Casimir bounds for Mn₄Cr as a trigonal bipyramid without equatorial bonds

Sites 1, 2, 3, 4 are Mn²⁺ (s = 5/2); site 5 is Cr³⁺ (s = 3/2). H = Σ J Sᵢ·Sⱼ over 6 bonds (model values, cm⁻¹):
J = 12 on 1–5, 2–5, 3–5
J = 3 on 1–4, 2–4, 3–4
Bound E₀, the lowest of its 5184 energies, by splitting H into solvable pieces.

Bounds are rounded outwards (lower ones down, upper ones up). Gaps come from the printed bounds.

If H is a sum of pieces, E₀ is at least the sum of their lowest eigenvalues. S(A) sums the spins on the sites A, so S(A)² = Σ s(s+1) + 2Σ Sᵢ·Sⱼ. Two such spins of sizes a and b, coupled to c (written a ⊗ b → c), have S(A)·S(B) = [c(c+1) − a(a+1) − b(b+1)]/2.

Minimizing each bond, E₀ ≥ −3×3×(5/2)×(5/2 + 1) − 3×12×(3/2)×(5/2 + 1) = −267.75. That would need S₄·S(1,2,3) = −3×8.75 = −26.25, below its minimum −21.25.

A star is a site with some of its neighbours. A linear program shares the couplings among stars:
  3 S₄·S(1,2,3) ≥ −3×(5/2)×(15/2 + 1) = −63.75
  12 S₅·S(1,2,3) ≥ −12×(3/2)×(15/2 + 1) = −153
So E₀ ≥ −63.75 − 153 = −216.75.

Any state's mean energy bounds E₀ from above. A collinear state with 4, 5 down satisfies every bond and gives −3×45 − 3×18.75 = −191.25. In a coupled state Sᵢ acts as gᵢS(A) (projection theorem), with g = 1 at first. Joining A to B adds the energy K times the product S(A)·S(B), where K = Σ J gᵢgⱼ over the bonds between them:
  Align S(1,2,3) to 15/2: g = 1/3.
  Align S(4,5) to 4: g = 3/8 for s = 3/2 and 5/8 for s = 5/2.
  S(1,2,3) with S(4,5), 15/2 ⊗ 4 → 7/2: product (15.75 − 63.75 − 20)/2 = −34, K = 3×3×(1/3)×(5/8) + 3×12×(1/3)×(3/8) = 6.375, energy −216.75.
So E₀ ≤ −216.75, with S = 7/2.

method | certified E₀ | relative gap to −216.75
6 bonds | ≥ −267.75 | 24%
+ 11 stars | ≥ −216.75 | 0
SDP, ⟨O†O⟩ ≥ 0 for O linear in the spins (4 moments, <0.1 s) | ≥ −284.97 | 31%
SDP, O quadratic (20 moments, <0.1 s) | ≥ −216.7501 | <0.001%
collinear | ≤ −191.25 | 12%
coupled | ≤ −216.75 | 0

The bounds meet: E₀ = −216.75 cm⁻¹ exactly, and the coupled state minimizes every piece of the last split at once.